10 repelling beads joined by 12 springs

Classical beads a to j move in a plane. Each of the springs ab, af, ai, bc, cd, de, dg, ef, gh, gj, hi, ij has the energy r²/2, and each of the 45 pairs of beads adds 1/r, r being their distance. Springs can cross. Enclose the lowest energy E₀.

Bounds are rounded outwards (lower ones down, upper ones up), the best c down, and energies in other dimensions up. Unless stated otherwise, gaps come from the printed bounds.

For any w > 0, 1/r ≥ m(w) − wr²/2 with m = (3/2)w^(1/3), and equality at w = 1/r³. Giving each pair a weight w leaves Σ m(w) plus a quadratic form in the positions, with the matrix Ω = L − L(w), where L is the springs' graph Laplacian and L(w) that of the weights. So Ω ⪰ 0 proves E₀ ≥ Σ m(w).

Equal weights. The degrees are 3, 2, 2, 3, 2, 2, 3, 2, 3, 2, and det(λ − L) = λ(λ − 1)(λ − 2)(λ − 3)²(λ − 5)(λ² − 4λ + 2)(λ² − 6λ + 6). Its lowest nonzero root, 0.58579, must cover the eigenvalue 10w of L(w), so w = 0.05857 (rounded down) and E₀ ≥ 26.21.

Paths. There are 12, 16, 17 pairs at graph distances D = 1, 2, 3. Try w = c/D³. By Cauchy–Schwarz a pair's r² is at most D times the sum of r² along a shortest path, so it loads each spring there by c/D², shared equally among such paths. The loads, divided by c, are
ai dg: 1 + 4/4 + 7/9 = 2.7778
ab af cd de: 1 + 3/4 + (9/2)/9 = 2.25
bc ef: 1 + 2/4 + (7/2)/9 = 1.8889
gh gj hi ij: 1 + 2/4 + 3/9 = 1.8333
Loads up to 1 keep Ω ⪰ 0, so c ≈ 0.3600. The unrounded c gives m ≈ 1.0671, 0.5335, 0.3557 and E₀ ≥ 27.38. Testing Ω directly allows c = 0.4893, for 30.33.

Free weights. E is convex in the Gram matrix of the beads, so its minimum in 9 dimensions is easy to find, and its unrounded distances give the best w, here rounded down.
pairs | D | r | w | m | r in 2D
ab af cd de | 1 | 1.378 | 0.381 | 1.0874 | 0.94–1.92
ai dg | 1 | 1.583 | 0.252 | 0.9475 | 1.60–1.65
bc ef | 1 | 1.264 | 0.494 | 1.1858 | 1.31–1.45
gh gj hi ij | 1 | 1.252 | 0.508 | 1.1969 | 0.99–1.45
ac ae bd df | 2 | 2.173 | 0.0975 | 0.6904 | 1.27–2.74
ah aj dh dj | 2 | 2.541 | 0.0609 | 0.5902 | 1.98–2.96
bf ce | 2 | 2.074 | 0.112 | 0.7230 | 1.41–1.50
bi cg eg fi | 2 | 2.557 | 0.0598 | 0.5866 | 2.28–3.31
gi | 2 | 1.680 | 0.21 | 0.8916 | 2.00
hj | 2 | 1.390 | 0.372 | 1.0788 | 1.04
ad | 3 | 2.230 | 0.0901 | 0.6725 | 2.41
ag di | 3 | 2.501 | 0.0639 | 0.5997 | 2.69–2.77
be cf | 3 | 2.429 | 0.0698 | 0.6176 | 1.16–2.58
bg ci ei fg | 3 | 2.943 | 0.0392 | 0.5095 | 2.25–3.66
bh bj ch cj eh ej fh fj | 3 | 3.260 | 0.0288 | 0.4598 | 2.05–4.25
Ω has the diagonal 1.515, 0.689, 0.689, 1.515, 0.689, 0.689, 1.26, 0.375, 1.26, 0.375, and exact elimination finds only the positive pivots 1.52, 0.436, 0.185, 0.214, 0.358, 0.005, 0.01, 0.004, 0.004. So E₀ ≥ 33.11. Weights of 14 digits (<0.01 s) give 33.12, and with the best of 150 descents in 2D,
33.12 ≤ E₀ ≤ 35.04.

Relative to the upper bound, the gap is 25% with equal weights, 22% with paths, 13% with the best c and 5.5% with free weights. The relaxed optimum spans 4 dimensions (numerically), with Σx² = 14.8, 5.50, 4.30, 0.966 along its principal axes. The trial has Σx² = 19.3, 8.16. Of the gap, from unrounded values, 9.2% is the quadratic form Ω, and the tangents lose 90.8%, led by the rows of be (15.4%), ab (14.9%) and ac (13.4%). The best energies found in 1D (43.31) and in 3D (33.15) obey the same bound.